The three lowest ⁴P° levels of Fe²³⁺, by Lehmann's method

Fe²³⁺ has three electrons around a clamped point nucleus of charge Z = 26. In the continuum, H = Σᵢ(pᵢ²/2 − 26/rᵢ) + Σᵢ<ⱼ 1/rᵢⱼ hartree. The sector ⁴P° has spin 3/2, L = 1 and odd parity, with multiplets at E₁ ≤ E₂ ≤ …. Enclose E₁, E₂ and E₃.

Bounds and ranges are rounded outwards (lower ends down, upper ends up), with c and η rounded up. Gaps and the last table's ranges come from the printed numbers.

For a large nuclear charge Z, first-order perturbation theory gives:
order as Z → ∞ | configuration | energy | at Z = 26
1 | 1s2s2p | −(3/4)Z² + 0.5465Z | −492.79
2 | 96.3% 1s2s3p, 2.5% 1s2p3d and 1.2% 1s2p3s | −(49/72)Z² + 0.3772Z | −450.25
3 | 96.9% 1s2p3s, 2.4% 1s2p3d and 0.7% 1s2s3p | −(49/72)Z² + 0.4026Z | −449.59
4 | 95.1% 1s2p3d, 3.0% 1s2s3p and 1.9% 1s2p3s | −(49/72)Z² + 0.4449Z | −448.49

Lehmann's method needs a proved count of the ⁴P° levels below some ρ. Bazley's inequality 1/r₁₂ ≥ P(P r₁₂ P)⁻¹P gives solvable Hamiltonians below H, where P projects on pairs from a set of hydrogenic and compact Slater-type orbitals. All omitted orbitals of each l are lowered to the first of them (marked ≥) and feel no repulsion, so the lowest state that uses one is infinitely degenerate, and caps every bound.
orbitals | states | cap (core + omitted orbitals) | E₁ ≥ | E₂ ≥ | E₃ ≥ | E₄ ≥
no repulsion | – | – | −507 | −460.056 | −460.056 | −460.056
1s–3s, 2p–3p, 3d | 16 | ³S + ≥4p at −439.315 | −494.558 | −451.699 | −451.097 | −450.163
1s–3s, 2p–3p, 3d + 2 compact | 42 | ³S + ≥4p at −438.890 | −493.493 | −450.864 | −450.303 | −449.626
1s–3s, 2p–3p, 3d + 9 compact | 320 | ³S + ≥4p at −438.805 | −493.104 | −450.502 | −449.868 | −448.973
1s–3s, 2p–3p, 3d + 25 compact | 2852 | ³S + ≥4p at −438.792 | −493.056 | −450.443 | −449.795 | −448.793
1s–4s, 2p–5p, 3d–5d + 25 compact | 4772 | ³P° + ≥5s at −430.236 | −493.056 | −450.442 | −449.794 | −448.790

From above, 500 Gaussians exp(−Σ aᵢⱼ rᵢ·rⱼ) times one component of a vector u, with u linear in the rᵢ, projected on ⁴P°, give E₁ ≤ −493.03484, E₂ ≤ −450.4305 and E₃ ≤ −449.779. E₁ and E₂ are at least 42 apart; E₂ and E₃ are at least 0.63 apart; E₃ and E₄ are at least 0.98 apart. So exactly three levels lie below ρ = −448.790.

If (H − x)(H − ρ)/(H + c) is negative on a j-dimensional trial space, with H + c > 0, at least j levels lie between x and ρ. For normalized Ritz vectors ψᵢ with values Uᵢ, the inverse is needed only on Rᵢ = (H − Uᵢ)ψᵢ, and only from above (Goerisch). Split H into kinetic and potential energy, T + V. In this sector H ≥ −493.056, so a dilation gives 0.77T + V ≥ −493.056/0.77. Hence H + c ≥ 0.23(T + 40) for c = 650 ≥ 0.23 × 40 + 493.056/0.77. Heat kernels then give a matrix η ≥ ⟨Rᵢ,(T + 40)⁻¹Rⱼ⟩. As (ρ + c)/0.23 ≤ 875, level i loses about 875ηᵢᵢ/(ρ − Uᵢ) while that is well below the spacings. Otherwise a higher vector's loss can drag down the levels beneath it. The proved bounds solve the whole 3×3 problem, in ball arithmetic.
20 Gaussians (2.4 s):
  U₁ = −492.319, ‖R₁‖² = 62200, η₁₁ = 0.625, proved E₁ ≥ −648
  U₂ = −449.681, ‖R₂‖² = 47000, η₂₂ = 0.587, proved E₂ ≥ −599
  U₃ = −448.8260, ‖R₃‖² = 60800, η₃₃ = 0.767, proved E₃ ≥ −502.8
60 Gaussians (6.5 s):
  U₁ = −493.014, ‖R₁‖² = 14100, η₁₁ = 0.0173, proved E₁ ≥ −493.362
  U₂ = −450.371, ‖R₂‖² = 14100, η₂₂ = 0.0299, proved E₂ ≥ −468.7
  U₃ = −449.727, ‖R₃‖² = 13500, η₃₃ = 0.0225, proved E₃ ≥ −465.6
200 Gaussians (29 s):
  U₁ = −493.0339, ‖R₁‖² = 3800, η₁₁ = 9.51×10⁻⁴, proved E₁ ≥ −493.0528
  U₂ = −450.428, ‖R₂‖² = 3950, η₂₂ = 0.00163, proved E₂ ≥ −451.69
  U₃ = −449.777, ‖R₃‖² = 3730, η₃₃ = 0.00208, proved E₃ ≥ −451.21
500 Gaussians (180 s):
  U₁ = −493.03484, ‖R₁‖² = 1130, loss ≈ 875 × 5.87×10⁻⁵/44.2 = 0.0012, proved E₁ ≥ −493.03601
  U₂ = −450.4305, ‖R₂‖² = 1160, loss ≈ 875 × 1.02×10⁻⁴/1.64 = 0.054, proved E₂ ≥ −450.4852
  U₃ = −449.779, ‖R₃‖² = 1090, loss ≈ 875 × 1.26×10⁻⁴/0.989 = 0.11, proved E₃ ≥ −449.890

Lower bounds with 500 Gaussians, and gaps relative to binding energies of about 75.4, 32.8 and 32.1:
method | E₁ | E₂ | E₃
comparison Hamiltonian | −493.056 (0.028%) | −450.442 (0.035%) | −449.794 (0.047%)
Lehmann without the weight 1/(H + c) | −1557 (1400%) | −1159 (2200%) | −518.2 (213%)
one vector, ρ = the next comparison level | −493.03605 (0.0016%) | −450.570 (0.43%) | −449.891 (0.35%)
one vector, ρ = the bound just proved for the level above | −493.03605 (0.0016%) | −450.595 (0.50%) | −449.891 (0.35%)
all three vectors together | −493.03601 (0.0016%) | −450.4852 (0.17%) | −449.890 (0.35%)
For E₁, moving ρ from −450.442 to −448.790 by including the higher vectors hardly changes the gap.

The ⁴P° continuum starts at the lowest ³S level of Fe²⁴⁺, which a separate calculation puts in [−417.6616, −417.6614]. The best enclosures follow, with each binding energy also written as 288/ν². The last two columns are the trial states', and uncertified.
i | Eᵢ | Eᵢ − E₁ | binding | ν | ⟨Σrᵢ⟩ | repulsion
1 | [−493.03601, −493.03484] | 0 | [75.3732, 75.3747] | [1.954714, 1.954735] | 0.497 | 13.72
2 | [−450.442, −450.4305] | [42.592, 42.606] | [32.768, 32.781] | [2.96404, 2.96464] | 0.800 | 9.442
3 | [−449.794, −449.779] | [43.240, 43.258] | [32.117, 32.133] | [2.99378, 2.99454] | 0.799 | 10.08